Raising a lower bound with cutting planes, one fixed square at a time: one C–N π bond of aminocarbene

Aminocarbene (CH₃N, SMILES [CH]N). Bond lengths in Å: C–N 1.29. We keep 2 electrons in 2 atom-centred combinations of RHF/6-31G* orbitals, and freeze the other 14. They are 1 = p(C), 2 = p(N).

Let a_p and b_p remove an up and a down electron from orbital p, and E_pq = a_p†a_q + b_p†b_q. Then H = Σ h_pq E_pq + ½ Σ (pq|rs) (E_pq E_rs − δ_qr E_ps) is defined by these rounded integrals, with h_pq = h_qp and (pq|rs) = (qp|rs) = (rs|pq). Any others are set to zero. That can drop small repulsion integrals. With that and the rounding, this H is only a model of the active space. Energies are in millihartree.
h11 = −568, h22 = −1030, h12 = −149
(11|11) = 620, (11|22) = 349, (22|22) = 697
(12|12) = 6
(11|12) = −9, (22|12) = −12

E₀ is the lowest energy of this finite-basis H for 2 electrons with total spin 0. ⟨H⟩ is linear in the moments γ_pq = ⟨E_pq⟩ and Γ(pq|rs) = ⟨E_pq E_rs⟩ − δ_qr γ_ps, the spin-free one- and two-electron reduced density matrices (RDMs). As H is real, we can take the state to be real, with γ_pq = γ_qp and Γ(pq|rs) = Γ(rs|pq) = Γ(qp|sr). Minimizing ⟨H⟩ over all values of the moments that meet a chosen set of necessary conditions is a semidefinite program, and gives a lower bound (the variational 2-RDM method, or bootstrap).

Our operators are the excitations E_pq, the triplet excitations M_pq = √6 b_p†a_q, the singlet pairs S_pq = b_q a_p + b_p a_q, the triplet pairs T_pq = √6 a_q a_p, the hole pairs S† and T†, and c_p = √2 a_p and c†. The square roots only clear fractions. Averaging a state over all directions of its spin leaves γ and Γ unchanged, so we always do so, for trial states too. Then γ and Γ determine the averages of our operators' products. Normal ordering gives
⟨E_pq†E_rs⟩ = δ_pr γ_qs + Γ(qp|rs)
⟨M_pq†M_rs⟩ = 3δ_pr γ_qs − Γ(qp|rs) − 2Γ(qs|rp)
⟨c_p†c_q⟩ = γ_pq

The N-representability conditions that we impose are:
- Sum rules, two for the number of electrons and one for the total spin: R = Σ γ_pp − 2, R_pq = Σ_r Γ(pq|rr) − γ_pq and V_pq = Σ_r Γ(pr|rq) − γ_pq are zero.
- Box bounds: 0 ≤ γ_pp ≤ 2, 0 ≤ Γ(pp|qq) ≤ 4, and any other γ is within ±1 and Γ within ±2.
- ⟨A†A⟩ ≥ 0 for each single operator A above.
- The square O†O has ⟨O†O⟩ ≥ 0 for every real combination O of the operators in a chosen basis, so that their moment matrix ⟨A†B⟩ is positive semidefinite. It has a block for each type of operator, and the constant 1 counts as type E. Complete blocks give the P (S, T), Q (S†, T†) and G (E, M) conditions. With only two electrons, P alone would already be exact.

This H is small enough to diagonalize, so we do that first. To make a trial state, we take the main kets of the exact lowest state, and optimize and round their amplitudes. This trial state, which we don't normalize, gives an upper bound. In its kets, pq creates the singlet pair a_p†b_q† + a_q†b_p†, and pp creates a_p†b_p†.
ψ = 50|22⟩ + 30|12⟩ + 9|11⟩
Its energy is U ≈ −1556.251, and its correlation energy, counted from the determinant of its most occupied natural orbitals, is 11.6. The orbitals hold 0.45 and 1.55 electrons. By the gap we mean U minus the lower bound, and by a gain or loss a rise or fall of the lower bound. We also solve with complete blocks beforehand, and use that bound and E₀ to judge our progress and decide when to stop.

We start with an empty basis. The bound is then −1703.0.

Instead of enlarging the basis, we now add cutting planes: single conditions ⟨O†O⟩ ≥ 0, in which O has up to 4 terms with fixed coefficients. The problem is then a linear program. The most violated cut on a few operators is the lowest eigenvector of their moment matrix at the minimizer. We also try 1 − θ times that matrix plus θ times the trial state's, which favours an O that nearly annihilates ψ. The eigenvectors are scaled and rounded to integers.

If the square averages to −v at the minimizer and to s in ψ, then moving the minimizer a fraction v/(v + s) of the way to ψ satisfies the cut. So its gain has the ceiling gap × v/(v + s). At each step we search all the operators, in the basis or not, for small sets that give a violated cut, and shortlist up to ten by cheap estimates that use ψ. We make their cuts for θ = 0, 0.5, 0.8 and 0.95, and discard any that the minimizer satisfies. We try the rest by solving again, and keep the best. Those that we show or work through are picked afterwards: the winner, and a random sample that favours cuts from the same set. Choices are made before rounding, and ties or very near ties are broken arbitrarily. Gains, losses and computed bounds follow from the rounded gaps, so a very small gain or loss shows as zero. Moments, matrix entries, weights and other diagnostics are each rounded from unrounded values, so they can disagree in the last digits, or show as zero when small. Numbers are computed in floating point unless they are called proved. Proved bounds are rounded outwards, and the windows between them come from the printed numbers, as do percentages. By the minimizer we mean the optimal moments, taken near their analytic centre if they aren't unique.

Step 1, showing only what we keep:
step | gap | θ | O | ⟨O†O⟩ | in ψ | ceiling | gain
1 | 146.7 | 0 | 2 c1 − c2 | −2.0 | 0.11 | 139 | 80.0

The dual solution is a certificate: it writes ⟨H⟩ as the bound plus nonnegative terms, such as weighted squares. A term's slack is its value in ψ, so the slacks add up to the gap and show where the bound, or ψ, falls short. In a tight certificate, an operator's square can therefore have a large weight only if the operator nearly annihilates ψ. A certificate's split into squares isn't unique, so squares that we quote in different places can come from different splits.

Step 2. The gap is 66.7. We try 16 cuts, and show 7.
Terms with most slack, taking at most one from each block: 156(1 − γ12) has 30; 6.0(2 + Γ(12|12)) has 13; 6.0(2 − Γ(12|22)) has 8.
The minimizer has Γ(12|22) = 2 (0.68 in ψ; coefficient −24 in ⟨H⟩, counting every term with this moment) and Γ(12|12) = −2 (0.21 in ψ; coefficient 6 in ⟨H⟩). For A = E12, B = E21 and C = E22,
⟨A†A⟩ = γ22 + Γ(12|21) = 2
⟨A†B⟩ = Γ(12|12) = −2, ⟨B†B⟩ = γ11 + Γ(12|21) = 1.33
⟨A†C⟩ = Γ(12|22) = 2, ⟨B†C⟩ = γ12 + Γ(12|22) = 3, ⟨C†C⟩ = γ22 + Γ(22|22) = 2
In ψ, these entries are 1.96; 0.205, 0.86; 0.685, 1.493, 2.69.
θ | O | ⟨O†O⟩ | in ψ | ceiling | gain
0 | A + B − C | −8.7 | 1.6 | 56 | 13.0
0.5 | 2B − 2C + A | −25 | 2.3 | 61 | 12.3
0.8 | 3B − 2C + A | −34 | 1.0 | 65 | 12.7
0.95 | 5B − 3C + A | −69 | 0.8 | 66 | 11.4
0.95 | 3 E21 − 2 E22 + E11 | −24 | 0.2 | 66 | 8.0
0 | M11 − M12 | −8.0 | 0.55 | 62 | 8.0
0.95 | 3 S12† + 2 S11† | −31 | 0.1 | 66 | 7.6
We keep the square of E12 + E21 − E22. The operator E22 − 1.9 E21 takes an electron from the antibonding combination of p(N) and p(C), φ2 − 1.9φ1 (where φ_p is orbital p), which holds only 0.02 electrons. So its square averages to only 0.12 in ψ, against 2.7 for E22 alone.

Step 3. The gap is 53.7. We try 19 cuts, and show 7.
The minimizer has Γ(12|12) = −2 (0.21 in ψ; coefficient 6 in ⟨H⟩) and Γ(11|12) = 1.17 (0.12 in ψ; coefficient −18 in ⟨H⟩). For A = E11, B = E12 and C = E21,
⟨A†A⟩ = γ11 + Γ(11|11) = 0.67
⟨A†B⟩ = γ12 + Γ(11|12) = 2.17, ⟨B†B⟩ = γ22 + Γ(12|21) = 2
⟨A†C⟩ = Γ(11|12) = 1.17, ⟨B†C⟩ = Γ(12|12) = −2, ⟨C†C⟩ = γ11 + Γ(12|21) = 1.33
In ψ, these entries are 0.485; 0.93, 1.96; 0.123, 0.205, 0.86.
θ | O | ⟨O†O⟩ | in ψ | ceiling | gain
0 | A − B − C | −6.7 | 1.6 | 43 | 5.0
0.5 | 3A − 2B − 2C | −37 | 4.6 | 48 | 5.5
0.8 | 2A − B − C | −11 | 1.0 | 49 | 5.6
0.95 | 6A − 3B − C | −61 | 2.2 | 52 | 6.0
0.95 | 4 E21 + 2 E12 − 5 | −38 | 1.4 | 52 | 7.0
0.8 | 3 M21 − M12 | −34 | 8.1 | 43 | 5.6
0.5 | 2 S22† + S12† | −8.0 | 0.13 | 53 | 6.0
We keep the square of 4 E21 + 2 E12 − 5.

Step 4. The gap is 46.7. We try 19 cuts, and show 5.
Terms with most slack: 148(1 − γ12) has 28.
The minimizer has γ12 = 1 (0.81 in ψ; coefficient −298 in ⟨H⟩) and γ22 = 1.33 (1.55 in ψ). For A = c1 and B = c2,
⟨A†A⟩ = γ11 = 0.6667
⟨A†B⟩ = γ12 = 1, ⟨B†B⟩ = γ22 = 1.333
In ψ, these entries are 0.4478; 0.808, 1.552.
θ | O | ⟨O†O⟩ | in ψ | ceiling | gain
0 | 3A − 2B | −0.67 | 0.54 | 25.9 | 15.4
0.8 | 5A − 3B | −1.3 | 0.92 | 27.3 | 9.6
0.95 | 9A − 5B | −2.7 | 2.4 | 24.7 | 5.5
0.8 | 3 E21 − 2 E22 + E11 | −6.2 | 0.17 | 45 | 2.1
0 | 3 E21 − 3 E22 + E12 | −8.1 | 4.2 | 31 | 2.0
We keep the square of 3 c1 − 2 c2. The operator c2 − 1.9 c1 takes an electron from the antibonding combination of p(N) and p(C), φ2 − 1.9φ1, which holds only 0.02 electrons. So its square averages to only 0.10 in ψ, against 1.6 for c2 alone.

Step 5. The gap is 31.3. We try 24 cuts, and show 6.
Terms with most slack: the square of c1 − 0.67 c2 with weight 208 has 13; 25(1 − γ12) has 5.
The minimizer has Γ(22|22) = 0.40 (1.14 in ψ) and Γ(11|22) = 0.80 (0.41 in ψ). For A = E21, B = E22 and C = E11,
⟨A†A⟩ = γ11 + Γ(12|21) = 1.60
⟨A†B⟩ = γ12 + Γ(12|22) = 1.844, ⟨B†B⟩ = γ22 + Γ(22|22) = 1.60
⟨A†C⟩ = Γ(11|12) = 0.16, ⟨B†C⟩ = Γ(11|22) = 0.80, ⟨C†C⟩ = γ11 + Γ(11|11) = 0.80
In ψ, these entries are 0.859; 1.493, 2.693; 0.123, 0.41, 0.48.
θ | O | ⟨O†O⟩ | in ψ | ceiling | gain
0 | 2A − 2B + C | −3.7 | 1.6 | 21.9 | 1.9
0.5 | 5A − 4B + 2C | −15 | 2.7 | 26.5 | 1.5
0.8 | 3A − 2B + C | −2.8 | 0.17 | 30 | 0.9
0.95 | 8A − 5B + 2C | −13 | 0.5 | 30 | 0.7
0.5 | 4 E21 − 3 E22 + E12 | −6.6 | 1.7 | 24.9 | 1.3
0.8 | 3 M11 − 2 M12 | −4.0 | 0.14 | 30 | 0.7
We keep the square of 2 E21 − 2 E22 + E11. The operator E21 − 0.5 E22 takes an electron from the antibonding combination of p(C) and p(N), φ1 − 0.5φ2, which holds only 0.02 electrons. So its square averages to only 0.039 in ψ, against 0.86 for E21 alone.

Step 6. The gap is 29.42. We try 16 cuts, and show 6.
The minimizer has Γ(11|12) = 0.47 (0.12 in ψ; coefficient −18 in ⟨H⟩) and Γ(11|22) = 0.80 (0.41 in ψ). For A = M21 and B = M11,
⟨A†A⟩ = 3γ11 − 2Γ(11|22) − Γ(12|21) = 0
⟨A†B⟩ = −3Γ(11|12) = −1.40, ⟨B†B⟩ = 3γ11 − 3Γ(11|11) = 2.40
In ψ, these entries are 0.111; −0.37, 1.233.
θ | O | ⟨O†O⟩ | in ψ | ceiling | gain
0 | 2A + B | −3.2 | 0.20 | 27.7 | 2.98
0.8 | 3A + B | −6.0 | 0.01 | 29.4 | 6.13
0.5 | 3 M21 − 2 M22 − M12 | −11 | 0.4 | 28.4 | 3.17
0.95 | 3 S11 − S12 | −4.0 | 0.01 | 29.3 | 6.13
0 | 3 S11 − 2 S12 + S22 | −7.2 | 0.26 | 28.4 | 3.17
0.95 | 3 S22† + S12† | −4.0 | 0.01 | 29.3 | 6.13
We keep the square of 3 M21 + M11. To see why M21 and M11 go together, note that M21|11⟩ = −M11|12⟩. These kets have amplitudes 9 and 30 in ψ, so they cancel in M21 + 0.3 M11. Its square averages to 0 in ψ, against 0.11 for M21 alone.

Step 7. The gap is 23.29. We try 17 cuts, and show 6.
The minimizer has Γ(12|22) = 0.77 (0.68 in ψ; coefficient −24 in ⟨H⟩) and γ12 = 0.85 (0.81 in ψ; coefficient −298 in ⟨H⟩). For A = E21, B = E22 and C = E11,
⟨A†A⟩ = γ11 + Γ(12|21) = 0.94
⟨A†B⟩ = γ12 + Γ(12|22) = 1.627, ⟨B†B⟩ = γ22 + Γ(22|22) = 2.59
⟨A†C⟩ = Γ(11|12) = 0.08, ⟨B†C⟩ = Γ(11|22) = 0.47, ⟨C†C⟩ = γ11 + Γ(11|11) = 0.47
In ψ, these entries are 0.859; 1.493, 2.693; 0.123, 0.41, 0.485.
θ | O | ⟨O†O⟩ | in ψ | ceiling | gain
0 | 3A − 2B + C | −1.6 | 0.17 | 21.1 | 15.87
0.8 | 8A − 5B + 2C | −10 | 0.5 | 22.2 | 18.47
0.95 | 10A − 6B + 3C | −16 | 0.7 | 22.3 | 19.07
0.95 | 5 M11 − 3 M12 | −5.8 | 0 | 23.3 | 18.40
0 | 4 M12 − 3 M11 + 3 M22 | −10 | 0.5 | 22.2 | 15.87
0.95 | 5 M22 + 3 M12 | −5.8 | 0 | 23.3 | 18.40
We keep the square of 10 E21 − 6 E22 + 3 E11. Note that E21|12⟩ = E22|22⟩. These kets have amplitudes 30 and 50 in ψ, so they cancel in E21 − 0.6 E22. Its square averages to 0.037 in ψ, against 0.86 for E21 alone.

Step 8. The gap is 4.22. We try 32 cuts, and show 7.
The minimizer has Γ(11|22) = 0.56 (0.41 in ψ) and Γ(12|21) = 0.56 (0.41 in ψ; coefficient 6 in ⟨H⟩). For A = M21 and B = M11,
⟨A†A⟩ = 3γ11 − 2Γ(11|22) − Γ(12|21) = 0
⟨A†B⟩ = −3Γ(11|12) = −0.282, ⟨B†B⟩ = 3γ11 − 3Γ(11|11) = 1.694
In ψ, these entries are 0.111; −0.370, 1.233.
θ | O | ⟨O†O⟩ | in ψ | ceiling | gain
0 | 5A + B | −1.1 | 0.31 | 3.3 | 1.39
0.5 | 4A + B | −0.56 | 0.049 | 3.9 | 1.72
0.95 | 7A + 2B | −1.1 | 0.01 | 4.2 | 1.96
0.8 | 4 M21 − M22 | −0.56 | 0.049 | 3.9 | 1.72
0.95 | 9 S12 − 8 S11 − 4 S22 | −26 | <0.1 | 4.2 | 1.22
0.5 | 3 S12† + 3 S22† + 2 S11† | −6.3 | 1.2 | 3.5 | 1.56
0 | 5 S22† + S12† | −0.75 | 0.21 | 3.3 | 1.39
We keep the square of 7 M21 + 2 M11.

Step 9. The gap is 2.261. We try 36 cuts, and show 8.
Terms with most slack: the square of E21 − E22 + 0.5 E11 with weight 2.1 has 0.9; the square of E21 − 0.6 E22 + 0.3 E11 with weight 121 has 0.8.
The minimizer has γ12 = 0.88 (0.81 in ψ; coefficient −298 in ⟨H⟩) and γ22 = 1.41 (1.55 in ψ). For A = M11 and B = M12,
⟨A†A⟩ = 3γ11 − 3Γ(11|11) = 1.625
⟨A†B⟩ = 3γ12 − 3Γ(11|12) = 2.144, ⟨B†B⟩ = 3γ22 − 2Γ(11|22) − Γ(12|21) = 2.595
In ψ, these entries are 1.2326; 2.05433, 3.4239.
θ | O | ⟨O†O⟩ | in ψ | ceiling | gain
0 | 4A − 3B | −2.1 | 1.2 | 1.44 | 0.559
0.5 | 3A − 2B | −0.72 | 0.14 | 1.89 | 0.795
0.8 | 8A − 5B | −2.6 | 0.14 | 2.15 | 1.050
0.95 | 18A − 11B | −8.5 | 0.14 | 2.22 | 1.355
0.5 | 2 M11 + 2 M21 − M12 | −1.4 | 0.09 | 2.12 | 0.697
0 | 4 M12 − 4 M21 − 3 M11 + 3 M22 | −13 | 4.3 | 1.70 | 0.789
0 | 3 M22 + 2 M12 − 2 M21 | −3.2 | 1.1 | 1.68 | 0.789
0 | 3 S12 − 2 S11 − 2 S22 | −2.1 | 0.72 | 1.68 | 0.789
We keep the square of 18 M11 − 11 M12. The operator M12 − 1.9 M11 takes an electron from the antibonding combination of p(N) and p(C), φ2 − 1.9φ1, which holds only 0.02 electrons. So its square averages to only 0.067 in ψ, against 3.4 for M12 alone.

Step 10. The gap is 0.906. We try 20 cuts, and show 7.
The minimizer has γ11 = 0.36 (0.45 in ψ) and Γ(22|22) = 1.31 (1.14 in ψ). For A = M21, B = M11, C = M22 and D = M12,
⟨A†A⟩ = 3γ11 − 2Γ(11|22) − Γ(12|21) = 0.09
⟨A†B⟩ = −3Γ(11|12) = −0.303, ⟨B†B⟩ = 3γ11 − 3Γ(11|11) = 0.993
⟨A†C⟩ = 3γ12 − 3Γ(12|22) = 0.303, ⟨B†C⟩ = −Γ(11|22) − 2Γ(12|21) = −0.993, ⟨C†C⟩ = 3γ22 − 3Γ(22|22) = 0.993
⟨A†D⟩ = −3Γ(12|12) = −0.434, ⟨B†D⟩ = 3γ12 − 3Γ(11|12) = 2.01, ⟨C†D⟩ = −3Γ(12|22) = −2.01, ⟨D†D⟩ = 3γ22 − 2Γ(11|22) − Γ(12|21) = 3.92
In ψ, these entries are 0.1109; −0.3698, 1.2326; 0.3698, −1.2326, 1.2326; −0.6163, 2.0543, −2.0543, 3.4239.
θ | O | ⟨O†O⟩ | in ψ | ceiling | gain
0 | 8A + 7B − 7C − 6D | −22 | 3.2 | 0.79 | 0.461
0.5 | 10A + 8B − 8C − 7D | −31 | 2.2 | 0.85 | 0.441
0.8 | B − D + A − C | −0.40 | 0.001 | 0.90 | 0.399
0.95 | 22A + 16B − 16C − 15D | −127 | 0.2 | 0.90 | 0.382
0 | 5 M11 + 3 M21 − 2 M12 | −2.8 | 0.72 | 0.72 | 0.456
0.8 | 7 M22 − 6 M21 + 3 M12 | −7.0 | 0.05 | 0.90 | 0.388
0.95 | 11 S12 − 9 S11 − 5 S22 | −11 | <0.1 | 0.91 | 0.364
We keep the square of 8 M21 + 7 M11 − 7 M22 − 6 M12. The operator M12 + 1.9 M22 puts an electron into the bonding combination of p(C) and p(N), φ1 + 1.9φ2, which already holds 1.98 electrons. So its square averages to only 0.067 in ψ, against 3.4 for M12 alone.

Step 11. The gap is 0.445. We try 18 cuts, and show 8.
Terms with most slack: the square of c1 − 0.5 c2 with weight 10 has 0.29; the square of M21 + 0.88 M11 − 0.88 M22 − 0.75 M12 with weight 1.3 has 0.07.
The minimizer has Γ(22|22) = 1.30 (1.14 in ψ). For A = M22 and B = M12,
⟨A†A⟩ = 3γ22 − 3Γ(22|22) = 0.9982
⟨A†B⟩ = −3Γ(12|22) = −2.011, ⟨B†B⟩ = 3γ22 − 2Γ(11|22) − Γ(12|21) = 3.9085
In ψ, these entries are 1.2326; −2.05433, 3.4239.
θ | O | ⟨O†O⟩ | in ψ | ceiling | gain
0 | 2A + B | −0.14 | 0.14 | 0.223 | 0.140
0.5 | 9A + 5B | −2.4 | 0.55 | 0.36 | 0.225
0.8 | 12A + 7B | −2.6 | 0.14 | 0.42 | 0.265
0.95 | 27A + 16B | −9.2 | 0.14 | 0.44 | 0.277
0.5 | 6 M21 + M12 | −0.75 | 0.022 | 0.43 | 0.183
0 | 6 S11 − S22 | −0.50 | 0.015 | 0.43 | 0.183
0.8 | 8 S22† − 6 S12† − 5 S11† | −3.4 | <0.01 | 0.45 | 0.189
0.95 | 11 S22† − 2 S11† | −1.7 | <0.01 | 0.45 | 0.185
We keep the square of 27 M22 + 16 M12. Note that M22|12⟩ = −M12|22⟩. These kets have amplitudes 30 and 50 in ψ, so they cancel in M22 + 0.6 M12. Its square averages to 0 in ψ, against 1.2 for M22 alone.

Step 12. The gap is 0.168. We try 19 cuts, and show 7.
Terms with most slack: the square of M21 + 0.88 M11 − 0.88 M22 − 0.75 M12 with weight 1.3 has 0.066; the square of M21 + 0.29 M11 with weight 147 has 0.037.
The minimizer has γ12 = 0.812 (0.808 in ψ; coefficient −298 in ⟨H⟩). For A = M21 and B = M22,
⟨A†A⟩ = 3γ11 − 2Γ(11|22) − Γ(12|21) = 0.11766
⟨A†B⟩ = 3γ12 − 3Γ(12|22) = 0.3824, ⟨B†B⟩ = 3γ22 − 3Γ(22|22) = 1.2354
In ψ, these entries are 0.110934; 0.36978, 1.2326.
θ | O | ⟨O†O⟩ | in ψ | ceiling | gain
0 | 13A − 4B | −0.12 | 0.012 | 0.153 | 0.038
0.8 | 10A − 3B | −0.059 | 0 | 0.168 | 0.049
0.95 | 22 M21 + 15 M11 − 15 M22 − 14 M12 | −19 | <0.1 | 0.168 | 0.063
0.8 | 9 M22 − 8 M21 + 4 M12 | −2.0 | 0.01 | 0.167 | 0.062
0.8 | 10 S11 − 3 S12 | −0.039 | 0 | 0.168 | 0.049
0.95 | 9 S12† + 8 S22† + 4 S11† | −1.3 | <0.01 | 0.168 | 0.062
0 | 13 S22† + 4 S12† | −0.078 | 0.0082 | 0.152 | 0.038
We keep the square of 22 M21 + 15 M11 − 15 M22 − 14 M12. Note that M11|12⟩ = M12|22⟩. These kets have amplitudes 30 and 50 in ψ, so they cancel in M11 − 0.6 M12. Its square averages to 0 in ψ, against 1.2 for M11 alone.

Step 13, showing only what we keep:
step | gap | θ | O | ⟨O†O⟩ | in ψ | ceiling | gain
13 | 0.105 | 0.95 | 39 M21 + 7 M12 | −1.3 | <0.01 | 0.105 | 0.067

With 13 cuts, the bound is −1556.289 and the gap is 0.038. We stop here, because the gap meets our target of 0.064. We did try 5 more cuts, which would have gained up to 0.005, but we leave them out. These are the cuts' weights in the final certificate, and what each is now worth:
step | gain when added | weight now | loss if removed now
1 | 80.0 | 0 | 0.000
2 | 13.0 | 0 | 0.000
3 | 7.0 | 0 | 0.000
4 | 15.4 | 0 | 0.000
5 | 1.9 | 0 | 0.000
6 | 6.13 | 0 | 0.000
7 | 19.07 | 0 | 0.000
8 | 1.96 | 1.5 | 0.549
9 | 1.355 | 0.13 | 0.932
10 | 0.461 | 0 | 0.000
11 | 0.277 | 0.017 | 0.113
12 | 0.063 | 0.049 | 0.130
13 | 0.067 | 0.052 | 0.067
Putting the cuts' terms into the basis instead (11 more operators), so that the solver can choose the coefficients, leaves a gap of 0.011.

Completing every block, which gives all of P, Q and G, would leave a gap of 0.011. Adding the T1 and T2 conditions as well, ⟨O†O + OO†⟩ ≥ 0 for every cubic O, would leave 0.011.

For a proof in whole numbers, we take the conditions that we chose, and leave out operators or split blocks wherever that loses little. We then search for whole numbers near their sum-of-squares certificate for 10000⟨H⟩, by lattice reduction and simulated annealing, having found nothing good enough for 20⟨H⟩, 40⟨H⟩, 100⟨H⟩, 400⟨H⟩, 1000⟨H⟩ or 4000⟨H⟩.

Single squares, with |O|² = O†O: 14237|7 M21 + 2 M11|² + 1294|18 M11 − 11 M12|² + 167|27 M22 + 16 M12|² + 496|22 M21 + 15 M11 − 15 M22 − 14 M12|² + 523|39 M21 + 7 M12|²
Sum rules: −7781520 R + 3192442 R11 − 164256 R12 + 4185016 R22 + 1668930 V11
Subtract the averages of all these from 10000⟨H⟩. For example, these coefficients of 10000⟨H⟩ split as follows:
γ11: −5680000 = 6962892 (single squares) − 12642892 (sum rules)
γ12: −2980000 = −3144312 (single squares) + 164256 (sum rules) + 56 (remainder)
γ22: −10300000 = 1666536 (single squares) − 11966536 (sum rules)
Γ(11|12): −180000 = −15756 (single squares) − 164256 (sum rules) + 12 (remainder)
Γ(11|22): 3490000 = −3887458 (single squares) + 7377458 (sum rules)
Γ(12|12): 60000 = 59934 (single squares) + 66 (remainder)
Γ(12|21): 60000 = −1608929 (single squares) + 1668930 (sum rules) − 1 (remainder)
Γ(12|22): −240000 = −75744 (single squares) − 164256 (sum rules)
Γ(22|22): 3485000 = −700029 (single squares) + 4185016 (sum rules) + 13 (remainder)
The remainder is −15563040 + 56γ12 + 2040Γ(11|11) + 12Γ(11|12) + 66Γ(12|12) − Γ(12|21) + 13Γ(22|22), which by the box bounds is at least −15563254.
So E₀ ≥ −15563254/10000. The computed bound was −1556.289, so this shorter proof gives up 0.036.

With the trial state, we have proved −1556.326 ≤ E₀ ≤ −1556.251, a window of 0.075, or 0.65% of ψ's correlation energy. Our earlier diagonalization gave E₀ ≈ −1556.262, so the lower bound is off by 0.064 and the upper by 0.011.